Raising a lower bound a few Pauli strings at a time: 6 electrons in 6 orbitals of thiazole with its C2–H7 bond stretched to 1.75 Å

Thiazole (C₃H₃NS, SMILES c1cscn1, with its heavy atoms numbered from the left), with its C2–H7 bond stretched from 1.07 to 1.75 Å. Bond lengths in Å: C1–C2 1.36; C2–S 1.72. We keep 6 electrons in 6 atom-centred combinations of RHF/6-31G orbitals, and freeze the other 38. They are 1 = sp(C2→S), 2 = sp(S→C2), 3 = sp(C2→H7), 4 = s(H7), 5 = p(C1), 6 = p(C2).

We keep only the states in which each of the orbital pairs (1, 2), (3, 4) and (5, 6) holds one up and one down electron. Each electron is then a qubit, which is 0 in the first orbital of its pair and 1 in the second. Qubits 1, 2 and 3 are the pairs' up electrons, and 4, 5 and 6 their down electrons. Leaving out states can only raise the energy, so a lower bound for these qubits is not one for the whole active space. In Pauli strings, with rounded coefficients in millihartree and without its constant or any very small terms, H is defined as the average of this sum and its image under the exchange of qubits 1 ↔ 4, 2 ↔ 5 and 3 ↔ 6:
−807 X1 + 26 Z1 − 355 X2 − 51 Z2 − 352 X3 + 14 Z3 − 13 Z1X2 + 75 Z1Z2 + 3 Y1Y3 − 57 Z1Z3 + 15 X1X4 − 4 X1Z4 + 132 Z1Z4 + 2 X1X5 − 3 X1Z5 − 19 Z1X5 + 98 Z1Z5 + 2 X1X6 − 3 X1Z6 − 5 Z1X6 − 85 Z1Z6 + 2 X2X3 + 11 X2Z3 − 5 Z2X3 − 56 Z2Z3 + 9 X2X5 − 6 X2Z5 + 168 Z2Z5 + 2 X2X6 + 12 X2Z6 − 10 Z2X6 − 82 Z2Z6 + 5 X3X6 + 124 Z3Z6

E₀ is the lowest eigenvalue of this H. Its energy is linear in the moments, the expectation values of Pauli strings. As H is real, we can take the state to be real, so that strings with an odd number of Y's have moment zero. We also average the state over the exchange, so that a string and its image have the same moment. Minimizing ⟨H⟩ over all values of the moments that meet a chosen set of necessary conditions is a semidefinite program, and gives a lower bound (the moment or sum-of-squares hierarchy, or bootstrap).

The conditions that we impose are:
- Box bounds: every moment is within ±1.
- The square O†O has ⟨O†O⟩ ≥ 0 for every real combination O of the operators in a chosen basis, so that their moment matrix ⟨A†B⟩ is positive semidefinite. The basis can hold 1 and any string on one or two qubits, times i if it has an odd number of Y's. Products follow from X² = Y² = Z² = 1, XY = iZ, YZ = iX and ZX = iY. A moment enters the program when it first appears in H or in a condition, so a larger basis can bring new unknowns. So we test a candidate on the known part of its matrix, leaving out the operators whose products with it are new moments.

This H is small enough to diagonalize, so we do that first. To make a trial state, we take the main kets of the exact lowest state, and optimize and round their amplitudes. This trial state, which we don't normalize, gives an upper bound. Its kets give the qubits in order, with Z = 1 on 0 and Z = −1 on 1.
ψ = 50|001110⟩ + 50|110001⟩ + 45|101010⟩ + 45|010101⟩ + 42|111000⟩ + 42|011100⟩ + 42|100011⟩ + 42|000111⟩ + 40|001010⟩ + 40|101110⟩ + 40|010001⟩ + 40|110101⟩ + 36|011000⟩ + 36|111100⟩ + 36|000011⟩ + 36|100111⟩ + 34|001100⟩ + 34|100001⟩ + 34|111001⟩ + 34|001111⟩ + 32|101000⟩ + 32|000101⟩ + 32|011101⟩ + 32|101011⟩ + 31|110000⟩ + 31|101100⟩ + 31|000110⟩ + 31|100101⟩ + 31|111101⟩ + 31|101111⟩ + 29|010100⟩ + 29|100010⟩ + 28|010000⟩ + 28|000010⟩ + 26|011001⟩ + 26|001011⟩ + 25|100000⟩ + 25|001000⟩ + 25|000100⟩ + 25|011110⟩ + 25|000001⟩ + 25|110011⟩ + 24|011010⟩ + 24|111010⟩ + 24|010011⟩ + 24|010111⟩ + 23|110100⟩ + 23|100110⟩ + 23|101101⟩ + 22|101001⟩ + 22|001101⟩ + 21|000000⟩ + 21|100100⟩ + 21|111011⟩ + 21|011111⟩ + 19|011011⟩ + 18|111110⟩ + 18|110111⟩ + 17|111111⟩ + 15|010010⟩ + 15|001001⟩ + 14|110010⟩ + 14|010110⟩ + 9|110110⟩
Its energy is U ≈ −1558.469. By the gap we mean U minus the lower bound, and by a gain or loss a rise or fall of the lower bound. We also use E₀ to judge our progress and decide when to stop.

We start with these operators in the basis:
Basis: 1, X1, X2, Z2, X3, X4, X5, Z5, X6, Z1Z2, Z1Z3, Z1Z4, Z1Z5, Z1Z6, Z2Z3, Z2Z4, Z2Z5, Z2Z6, Z3Z4, Z3Z5, Z3Z6, Z4Z5, Z4Z6, Z5Z6
The bound is then −1651.6.

At each step we look for single operators or small groups that would rule out the current minimizer, and shortlist them, mainly by cheap estimates that use ψ. We try each candidate by solving again, and keep the one that raises the bound most per operator. Those that we show or work through are picked afterwards: the winner, and a sample that favours large gains and violations. Choices are made before rounding, and ties or very near ties are broken arbitrarily. Gains, losses and computed bounds follow from the rounded gaps, so a very small gain or loss shows as zero. Moments, matrix entries, weights and other diagnostics are each rounded from unrounded values, so they can disagree in the last digits, or show as zero when small. Numbers are computed in floating point unless they are called proved. Proved bounds are rounded outwards, and the windows between them come from the printed numbers. By the minimizer we mean the optimal moments, taken near their analytic centre if they aren't unique.

The dual solution is a certificate: it writes ⟨H⟩ as the bound plus nonnegative terms, such as weighted squares. A term's slack is its value in ψ, so the slacks add up to the gap and show where the bound, or ψ, falls short. In a tight certificate, an operator's square can therefore have a large weight only if the operator nearly annihilates ψ. A certificate's split into squares isn't unique, so squares that we quote in different places can come from different splits.

Step 1. The gap is 93.1. We try 29 candidates, and show 7.
Terms with most slack, taking at most one from each block: 19(1 − ⟨Z1X5⟩) has 19; 13(1 − ⟨Z1X2⟩) has 13.
(a) The minimizer has ⟨Z1⟩ = −0.64 (−0.01 in ψ), ⟨Z1X2⟩ = 1 (0.00 in ψ; coefficient −13 in ⟨H⟩, counting every term with this moment), ⟨Z1X5⟩ = 1 (0.00 in ψ; coefficient −19 in ⟨H⟩), ⟨X2⟩ = 0.90 and ⟨Z1Z4⟩ = −0.14. For O = iY2 − 0.8 Z2 − 0.7 Z1Z2 − 0.7 Z2Z4,
⟨O†O⟩ = 2.62 − 1.6⟨X2⟩ − 1.4⟨Z1X2⟩ − 1.4⟨Z1X5⟩ + 2.24⟨Z1⟩ + 0.98⟨Z1Z4⟩ = 2.62 − 1.44 − 1.40 − 1.40 − 1.43 − 0.14 = −3.19, against 1.0 in ψ.
Adding iY2 would constrain ⟨Z1X5⟩, ⟨Z1X2⟩, ⟨X2Z6⟩ and ⟨X2Z3⟩, whose box-bound terms have slack 19 + 13 + 12 + 11 = 55. It gains 59.8.
(b) For O = X2Z5 − 0.9 Z5 − 0.9 Z1Z5,
⟨O†O⟩ = 2.62 − 1.8⟨X2⟩ − 1.8⟨Z1X2⟩ + 1.62⟨Z1⟩ = 2.62 − 1.62 − 1.80 − 1.04 = −1.84, against 1.0 in ψ.
Adding X2Z5 would bring in 10 new moments, and constrain ⟨Z1X5⟩, ⟨Z1X2⟩, ⟨X2Z6⟩ and ⟨X2Z3⟩, whose box-bound terms have slack 19 + 13 + 12 + 11 = 55. It gains 58.3.
Gains from other candidates: iY5 → 59.8; Z1X5 → 50.1; X2Z4 → 50.1; Z4X5 → 44.4; X5Z6 → 37.5.
We keep iY2. To see why iY2 and Z2 go together, note that iY2|100001⟩ = Z2|110001⟩. These kets have amplitudes 34 and 50 in ψ, so they cancel in iY2 − 0.68 Z2. Its square averages to 0.24 in ψ, against 1.0 for iY2 alone. The new certificate has iY2 in the square of Z2 − 0.98 iY2 − 0.49 X2 + 0.45 Z5 + …, with weight 81, and its cross terms with iY2 supply −158 of the coefficient −355 of ⟨X2⟩ in ⟨H⟩.

Step 2. The gap is 33.3. We try 30 candidates, and show 13.
(a) The minimizer has ⟨Z1X6⟩ = 1 (0.00 in ψ; coefficient −5 in ⟨H⟩) and ⟨X1⟩ = 0.98. For O = X1 + 0.7 iY1X6 − 0.7,
⟨O†O⟩ = 1.98 − 1.4⟨Z1X6⟩ − 1.4⟨X1⟩ = 1.98 − 1.40 − 1.37 = −0.79, against 0.61 in ψ.
Adding iY1X6 would bring in 9 new moments, and constrain ⟨Z1X6⟩, whose box-bound term has slack 5.0. It gains 4.8.
(b) The minimizer has ⟨X1Z6⟩ = 1 (−0.03 in ψ; coefficient −3 in ⟨H⟩) and ⟨Z3⟩ = −0.57 (−0.03 in ψ). For O = X1Z5 − 0.9 Z5 − 0.9 Z5Z6,
⟨O†O⟩ = 2.62 − 1.8⟨X1⟩ − 1.8⟨X1Z6⟩ + 1.62⟨Z3⟩ = 2.62 − 1.76 − 1.80 − 0.92 = −1.86, against 0.85 in ψ.
Adding X1Z5 would bring in 11 new moments, and constrain ⟨X1Z4⟩ and ⟨X1Z6⟩, whose box-bound terms have slack 4.0 + 3.1 = 7.1. It gains 9.1.
Gains from other candidates: Z3 → 16.6; Z3 and Z3X4 → 21.1; iY4, Z4 and iZ3Y4 → 17.1; Z4 → 10.5; Z6 → 17.0; X1Z2 → 9.0; Y1Y3 → 2.9; iY1Z3 → 3.3; Z2X4 → 8.9; iX3Y4 → 4.8; X3Z4 → 5.5.
We keep Z6.

Step 3. The gap is 16.27. We try 30 candidates, and show 9.
Terms with most slack: 5.0(1 − ⟨Z1X6⟩) has 5.0; 4.0(1 − ⟨X1Z4⟩) has 4.0.
(a) The minimizer has ⟨X1Z4⟩ = 1 (−0.01 in ψ; coefficient −4 in ⟨H⟩), ⟨X1⟩ = 0.98 and ⟨Z1⟩ = −0.21. For O = X1Z2 − 0.8 Z2 − 0.8 Z2Z4,
⟨O†O⟩ = 2.28 − 1.6⟨X1⟩ − 1.6⟨X1Z4⟩ + 1.28⟨Z1⟩ = 2.28 − 1.57 − 1.60 − 0.27 = −1.16, against 0.71 in ψ.
Adding X1Z2 would bring in 10 new moments, and constrain ⟨X1Z4⟩, whose box-bound term has slack 4.0. It gains 4.23.
(b) For O = X1 − 0.8 Z4 − 0.8,
⟨O†O⟩ = 2.28 − 1.6⟨X1Z4⟩ − 1.6⟨X1⟩ + 1.28⟨Z1⟩ = 2.28 − 1.60 − 1.57 − 0.27 = −1.16, against 0.71 in ψ.
Adding Z4 would bring in the new moment ⟨Z1X3⟩, and constrain ⟨Z1X6⟩ and ⟨X1Z4⟩, whose box-bound terms have slack 5.0 + 4.0 = 9.0. It gains 9.78.
Gains from other candidates: Z1 → 9.40; iY1Z3 → 3.34; Z1X4 → 4.54; X1Z5 → 4.36; Z1X6 and X4X6 → 11.86; iY4Z6 → 3.63; Z5X6 → 4.33.
We keep Z4.

Step 4. The gap is 6.49. We try 30 candidates, and show 10.
Terms with most slack: 3.0(1 + ⟨Y1Y3⟩) has 2.9; the square of Z2 − 0.96 iY2 − 0.6 X2 + 0.44 Z5 + … with weight 71 has 1.2.
(a) The minimizer has ⟨Y1Y3⟩ = −1 (−0.03 in ψ; coefficient 3 in ⟨H⟩), ⟨X1⟩ = 0.98, ⟨X3⟩ = 0.93 and ⟨Z1Z3⟩ = 0.00. For O = X3 + iY1Z3 − 0.6 Z1Z3 − 0.6,
⟨O†O⟩ = 2.72 + 2⟨Y1Y3⟩ − 1.2⟨X3⟩ − 1.2⟨X1⟩ + 0.72⟨Z1Z3⟩ = 2.72 − 2.00 − 1.12 − 1.18 + 0.00 = −1.58, against 0.35 in ψ.
Adding iY1Z3 would bring in the new moment ⟨Y1Y2Z3⟩, and constrain ⟨Y1Y3⟩, whose box-bound term has slack 2.9. It gains 3.82.
(b) For O = iY4Z6 + 0.7 X6 − 0.7 Z4Z6,
⟨O†O⟩ = 1.98 + 1.4⟨Y1Y3⟩ − 1.4⟨X1⟩ = 1.98 − 1.40 − 1.37 = −0.79, against 0.56 in ψ.
Adding iY4Z6 would bring in the new moment ⟨Y1Z3Y5⟩, and constrain ⟨Y1Y3⟩, whose box-bound term has slack 2.9. It gains 3.65.
Gains from other candidates: iZ1Y3 → 3.72; iX1Y4 → 1.30; iY1Z6 and iY3Z6 → 4.26; X3Z4 → 0.78; X3Z5 → 0.49; X4X6 → 3.10; Y4Y6 → 3.22; iZ4Y6 → 3.70.
We keep iY1Z3. Note that iY1Z3|101110⟩ = Z1Z3|001110⟩. These kets have amplitudes 40 and 50 in ψ, so they cancel in iY1Z3 − 0.8 Z1Z3. Its square averages to 0.066 in ψ, against 1.0 for iY1Z3 alone. The new certificate has iY1Z3 in the square of Z1Z3 − 0.99 iY1Z3 + 0.16 Z3Z4 + 0.1 + …, with weight 96, and its cross terms with iY1Z3 supply −189 of the coefficient −807 of ⟨X1⟩ in ⟨H⟩.

If a square averages to −v at the minimizer, forcing it up to zero should raise the bound by about kv²/2, where k is its stiffness. A new operator often gains more than that, since it allows other squares too. One extra solve gives the stiffness of every square: 1/k = gᵀ(∇²Φ)⁻¹g, where g is the gradient of that average with respect to the independent moments, and Φ = −μ Σ log det is the interior-point solver's barrier, summed over the blocks and scalar inequalities, at the central path's point with μ = gap/200. These estimates can be a poor guide, so we leave them out at steps where box bounds account for much of the gap, and out of a step's table, or its set of worked examples, if that has an estimate far above the gap.

Step 5. The gap is 2.670. We try 29 candidates, and show 7.
Terms with most slack: the square of Z2 − 0.96 iY2 − 0.54 X2 + 0.45 Z5 + … with weight 74 has 1.1.
The off-diagonal moments that lower the minimizer's energy most, relative to ψ, are ⟨Z1X2⟩ = 0.07 (0.00 in ψ; coefficient −13 in ⟨H⟩), ⟨Z1X5⟩ = 0.05 (0.00 in ψ; coefficient −19 in ⟨H⟩) and ⟨X2Z3⟩ = −0.07 (−0.03 in ψ; coefficient 11 in ⟨H⟩).
add | lowest eigenvector of the enlarged matrix | eigenvalue −v | eigenvector's square in ψ | k | kv²/2 | gain
iZ1Y2 | 0.6 Z1Z2 − 0.5 iZ1Y2 + 0.3 Z1Z5 + 0.3 Z4Z5 + … | −0.15 | 0.13 | 20 | 0.23 | 0.687
iX1Y4 | 0.5 Z4 − 0.5 iX1Y4 − 0.4 X5 − 0.3 X3 + … | −0.039 | 0.045 | 460 | 0.35 | 0.689
iZ2Y4 | 0.7 Z2Z4 − 0.5 iZ2Y4 + 0.4 Z1Z5 + 0.3 Z1Z2 + … | −0.15 | 0.15 | 16 | 0.18 | 0.728
X2Z5 | 0.6 iY2 − 0.5 X2Z5 − 0.3 Z2 + 0.3 X2 + … | −0.013 | 0.013 | 8300 | 0.70 | 0.944
iY2Z5 | 0.6 Z2Z5 − 0.6 iY2Z5 + 0.3 X2 + 0.3 Z1Z4 + … | −0.20 | 0.17 | 19 | 0.38 | 1.301
iZ2Y5 | 0.6 Z2Z5 − 0.6 iZ2Y5 + 0.3 X5 + 0.3 Z1Z4 + … | −0.21 | 0.17 | 19 | 0.42 | 0.681
iY3X5, Z3X5 | 0.7 Z3X5 − 0.6 iY3X5 + 0.3 Z6 − 0.2 + … | −0.050 | 0.029 | 320 | 0.40 | 0.821
We keep iY2Z5. Note that iY2Z5|100001⟩ = Z2Z5|110001⟩. These kets have amplitudes 34 and 50 in ψ, so they cancel in iY2Z5 − 0.68 Z2Z5. Its square averages to 0.24 in ψ, against 1.0 for iY2Z5 alone. The new certificate has iY2Z5 in the square of iY2Z5 − 0.79 X2 − 0.79 Z2Z5 + 0.58 Z2 + …, with weight 50, and its cross terms with iY2Z5 supply −78 of the coefficient −355 of ⟨X2⟩ in ⟨H⟩.

Step 6. The gap is 1.369. We try 29 candidates, and show 6.
Terms with most slack: the square of Z2 − 0.99 iY2 − 0.74 X2 + 0.51 iY2Z5 + … with weight 59 has 0.57.
Off the diagonal, the energy is lowered most by ⟨Z1X2⟩ = 0.05 (0.00 in ψ; coefficient −13 in ⟨H⟩), ⟨Z1X5⟩ = 0.027 (0.001 in ψ; coefficient −19 in ⟨H⟩), ⟨X1⟩ = 0.98404 (0.98370 in ψ; coefficient −807 in ⟨H⟩) and ⟨X2Z3⟩ = −0.050 (−0.026 in ψ; coefficient 11 in ⟨H⟩).
add | eigenvector | −v | in ψ | k | kv²/2 | gain
Z1 | 0.4 X6 + 0.4 X2 − 0.4 iY2Z5 − 0.07 Z1 + … | −0.0043 | 0.0039 | 20000 | 0.18 | 0.423
iY4 | 0.5 X3 − 0.5 Z4 + 0.5 iY4 + 0.3 X5 + … | −0.030 | 0.0067 | 410 | 0.18 | 0.357
iZ1Y2 | 0.5 Z1Z2 + 0.5 Z2 − 0.5 iY2 − 0.4 iZ1Y2 + … | −0.042 | 0.0061 | 360 | 0.32 | 0.322
iX1Y4 | 0.5 Z4 − 0.5 iX1Y4 − 0.5 X3 − 0.3 X5 + … | −0.031 | 0.0038 | 390 | 0.19 | 0.235
iZ2Y3 | 0.5 Z2Z3 − 0.5 iZ2Y3 − 0.3 Z2Z5 + 0.3 iY2Z5 + … | −0.015 | 0.0033 | 780 | 0.088 | 0.119
iY2Z6 | 0.5 Z2Z6 − 0.4 iY2Z6 + 0.4 X5 − 0.3 iY2Z5 + … | −0.021 | 0.0038 | 260 | 0.057 | 0.061
We keep Z1.

Step 7. The gap is 0.946. We try 30 candidates, and show 8.
Terms with most slack: the square of Z2 − 0.96 iY2 + 0.66 X6 − 0.54 X2 + … with weight 51 has 0.39.
Off the diagonal, the energy is lowered most by ⟨Z1X5⟩ = 0.027 (0.001 in ψ; coefficient −19 in ⟨H⟩), ⟨X2Z3⟩ = −0.052 (−0.026 in ψ; coefficient 11 in ⟨H⟩), ⟨X1⟩ = 0.98404 (0.98370 in ψ; coefficient −807 in ⟨H⟩) and ⟨X3⟩ = 0.9392 (0.9385 in ψ; coefficient −352 in ⟨H⟩).
add | eigenvector | −v | in ψ | k | kv²/2 | gain
iY3, Z3 | 0.5 Z3 − 0.5 iY3 + 0.4 X2 − 0.3 X5 + … | −0.012 | 0.0039 | 600 | 0.043 | 0.424
Z3, Z3X6 | 0.4 Z3X6 − 0.4 Z3 − 0.4 Z1Z3 + 0.4 iY1Z3 + … | −0.011 | 0.0041 | 360 | 0.022 | 0.278
iY2Z3 | 0.5 Z2Z3 − 0.4 iY2Z3 − 0.4 Z2Z5 + 0.3 iY2 + … | −0.021 | 0.0046 | 210 | 0.046 | 0.145
X2Z5 | 0.5 iY2 − 0.5 iY2Z5 + 0.4 X2 − 0.3 X2Z5 + … | −0.0014 | 0.00080 | 83000 | 0.081 | 0.084
X2Z6 | 0.6 X2 + 0.5 iY2 − 0.4 Z2 + 0.1 X2Z6 + … | −0.0018 | 0.0024 | 30000 | 0.049 | 0.157
iY3Z5 | 0.5 Z3Z5 − 0.5 iY3Z5 + 0.4 X2 − 0.3 X6 + … | −0.014 | 0.0018 | 730 | 0.072 | 0.163
iY3Z6 | 0.5 iY3Z6 − 0.4 Z3Z6 − 0.4 X3 + 0.3 X2 + … | −0.022 | 0.0027 | 330 | 0.080 | 0.184
iY5Z6 | 0.5 X3 − 0.5 Z5Z6 + 0.4 iY5Z6 − 0.4 X5 + … | −0.013 | 0.0029 | 700 | 0.059 | 0.082
We keep iY3 and Z3. Note that iY3|111001⟩ = Z3|110001⟩. These kets have amplitudes 34 and 50 in ψ, so they cancel in iY3 − 0.68 Z3. Its square averages to 0.19 in ψ, against 1.0 for iY3 alone. The new certificate has iY3 in the square of Z3 − 0.98 iY3 + 0.87 X3 − 0.36 X6 + …, with weight 29, and its cross terms with iY3 supply −57 of the coefficient −352 of ⟨X3⟩ in ⟨H⟩.

Step 8. The gap is 0.522. We try 29 candidates, and show 9.
Terms with most slack: the square of X2 + 0.8 iY2 − 0.79 Z2 − 1.35 + … with weight 52 has 0.16.
Off the diagonal, the energy is lowered most by ⟨X3⟩ = 0.9398 (0.9385 in ψ; coefficient −352 in ⟨H⟩), ⟨Z1X5⟩ = 0.013 (0.001 in ψ; coefficient −19 in ⟨H⟩), ⟨Z1X2⟩ = 0.013 (−0.004 in ψ; coefficient −13 in ⟨H⟩) and ⟨X1⟩ = 0.98395 (0.98370 in ψ; coefficient −807 in ⟨H⟩).
add | eigenvector | −v | in ψ | k | kv²/2 | gain
iY4 | 0.6 Z4 − 0.6 iY4 − 0.3 X5 − 0.3 X1 + … | −0.0067 | 0.0019 | 1600 | 0.036 | 0.122
iY1Z2 | 0.5 Z1Z2 − 0.5 iY1Z2 + 0.3 Z2Z5 + 0.3 X4 + … | −0.011 | 0.0013 | 1000 | 0.061 | 0.135
iZ1Y2 | 0.5 Z1Z2 − 0.4 iZ1Y2 + 0.4 Z2Z5 − 0.3 iY2Z5 + … | −0.014 | 0.0028 | 360 | 0.035 | 0.069
iY1Z4 | 0.5 iY1Z4 − 0.5 Z1Z4 + 0.3 X2 + 0.3 X5 + … | −0.018 | 0.0016 | 290 | 0.047 | 0.097
iZ1Y4 | 0.5 iZ1Y4 − 0.5 Z1Z4 + 0.3 X2 + 0.3 X5 + … | −0.018 | 0.0016 | 290 | 0.047 | 0.097
iZ1Y5 | 0.5 Z1Z5 − 0.4 iZ1Y5 − 0.4 X2 + 0.4 X4 + … | −0.0086 | 0.0025 | 870 | 0.032 | 0.039
iZ2Y4 | 0.5 Z2Z4 − 0.5 iZ2Y4 − 0.4 X5 + 0.3 X1 + … | −0.011 | 0.0009 | 830 | 0.050 | 0.131
iY4Z5 | 0.5 Z4Z5 − 0.5 iY4Z5 + 0.4 X1 + 0.3 X6 + … | −0.0088 | 0.00092 | 1000 | 0.039 | 0.117
iZ5Y6 | 0.6 X3 − 0.5 Z5Z6 + 0.5 iZ5Y6 − 0.2 + … | −0.0089 | 0.00055 | 1000 | 0.040 | 0.067
We keep iY1Z2. Note that iY1Z2|101110⟩ = Z1Z2|001110⟩. These kets have amplitudes 40 and 50 in ψ, so they cancel in iY1Z2 − 0.8 Z1Z2. Its square averages to 0.066 in ψ, against 1.0 for iY1Z2 alone. The new certificate has iY1Z2 in the square of Z1Z2 − 0.99 iY1Z2 + 0.16 Z2Z4 + 0.1 X1 + …, with weight 78, and its cross terms with iY1Z2 supply −153 of the coefficient −807 of ⟨X1⟩ in ⟨H⟩.

Step 9. The gap is 0.387. We try 29 candidates, and show 9.
Terms with most slack: the square of X2 − 0.96 iY2Z5 + 0.92 X3 − 0.86 X6 + … with weight 27 has 0.11.
add | eigenvector | −v | in ψ | k | kv²/2 | gain
iY1Z6 | 0.6 X3 − 0.5 Z1Z6 + 0.5 iY1Z6 − 0.2 + … | −0.0058 | 0.00031 | 870 | 0.015 | 0.020
iZ1Y6 | 0.6 X3 − 0.5 Z1Z6 + 0.5 iZ1Y6 − 0.3 X6 + … | −0.0051 | 0.00050 | 800 | 0.010 | 0.016
iY2Z3 | 0.6 X6 − 0.5 Z2Z3 + 0.4 iY2Z3 + 0.2 Z2Z5 + … | −0.0080 | 0.0015 | 600 | 0.019 | 0.048
iZ2Y3 | 0.6 X6 − 0.5 Z2Z3 + 0.5 iZ2Y3 − 0.2 X1 + … | −0.0079 | 0.00051 | 1100 | 0.034 | 0.059
iZ2Y6 | 0.5 iZ2Y6 − 0.5 Z2Z6 + 0.4 X6 + 0.3 X3 + … | −0.0069 | 0.00034 | 960 | 0.023 | 0.054
iY3Z5 | 0.5 iY3Z5 − 0.5 Z3Z5 + 0.4 X3 + 0.3 X6 + … | −0.0072 | 0.00032 | 890 | 0.023 | 0.049
X3X6, Y3Y6 | 0.8 X3X6 − 0.4 X3 − 0.4 X6 − 0.3 Y3Y6 + … | −0.0022 | 0.00044 | 9900 | 0.024 | 0.033
iY3Z6 | 0.5 iY3Z6 − 0.4 Z3Z6 − 0.4 Z1Z3 + 0.4 iY1Z3 + … | −0.0067 | 0.00037 | 680 | 0.015 | 0.082
iZ5Y6 | 0.6 X3 − 0.5 Z5Z6 + 0.5 iZ5Y6 − 0.2 X4 + … | −0.0078 | 0.00050 | 1100 | 0.033 | 0.052
We keep iY3Z6. The new certificate has iY3Z6 in the square of iY3Z6 − 0.97 Z3Z6 + 0.4 X4 − 0.4 X1 + …, with weight 66, and its cross terms with iY3Z6 supply −127 of the coefficient −352 of ⟨X3⟩ in ⟨H⟩.

Step 10. The gap is 0.305. We try 29 candidates, and show 7.
add | eigenvector | −v | in ψ | k | kv²/2 | gain
iY1 | 0.5 X4 − 0.5 Z1 + 0.5 iY1 − 0.2 X2 + … | −0.0063 | 0.00048 | 1500 | 0.030 | 0.055
iY4 | 0.5 X1 − 0.5 Z4 + 0.5 iY4 − 0.2 X5 + … | −0.0062 | 0.00048 | 1600 | 0.031 | 0.050
iY1Z4 | 0.5 Z1Z4 − 0.5 iY1Z4 + 0.4 X3 + 0.3 X6 + … | −0.0048 | 0.00031 | 240 | 0.003 | 0.015
Z1X4 | 0.5 X4 − 0.4 Z1 + 0.4 Z1X4 − 0.6 + … | −0.0061 | 0.0017 | 700 | 0.013 | 0.018
iZ1Y4 | 0.5 Z1Z4 − 0.5 iZ1Y4 + 0.4 X6 + 0.4 X3 + … | −0.0047 | 0.00032 | 240 | 0.003 | 0.015
iY2Z3 | 0.4 X5 + 0.4 Z3Z6 − 0.4 iY3Z6 − 0.3 iY2Z3 + … | −0.0013 | 0.0011 | 2300 | 0.002 | 0.012
X2Z5 | 0.5 iY2 − 0.4 iY2Z5 − 0.4 Z2 − 0.3 X2Z5 + … | −0.0010 | 0.00013 | 29000 | 0.015 | 0.076
We keep X2Z5.

With 11 operators added, the bound is −1558.698 and the gap is 0.229. We stop here, because little is left to gain in this way.

Putting every allowed operator into the basis would leave a gap of 0.114.

The sum-of-squares certificate for the conditions that we chose, rounded to rational numbers and verified in exact arithmetic, proves E₀ ≥ −1558.699. These are some of its main squares:
weight | operator | slack
161 | X1 + 0.19 Z3Z6 − 0.17 Z1Z4 − 0.82 + … | 0.038
151 | X4 − 0.22 Z3Z6 − 0.16 Z1Z4 − 1.3 + … | 0.053
85 | iY2 − 0.87 Z2 + 0.75 X2 − 0.72 + … | 0.032
81 | X3 − 0.4 iY3Z6 − 0.31 iY3 − 0.84 + … | 0.025
65 | Z1Z2 − 0.98 iY1Z2 + 0.16 Z2Z4 + 0.09 Z2Z5 + … | 0.033
48 | Z2Z5 − 0.8 iY2Z5 − 0.24 X2Z5 + 0.7 + … | 0.019

With the trial state, we have proved −1558.699 ≤ E₀ ≤ −1558.469, a window of 0.230. Our earlier diagonalization gave E₀ ≈ −1558.583, so the lower bound is off by 0.116 and the upper by 0.114.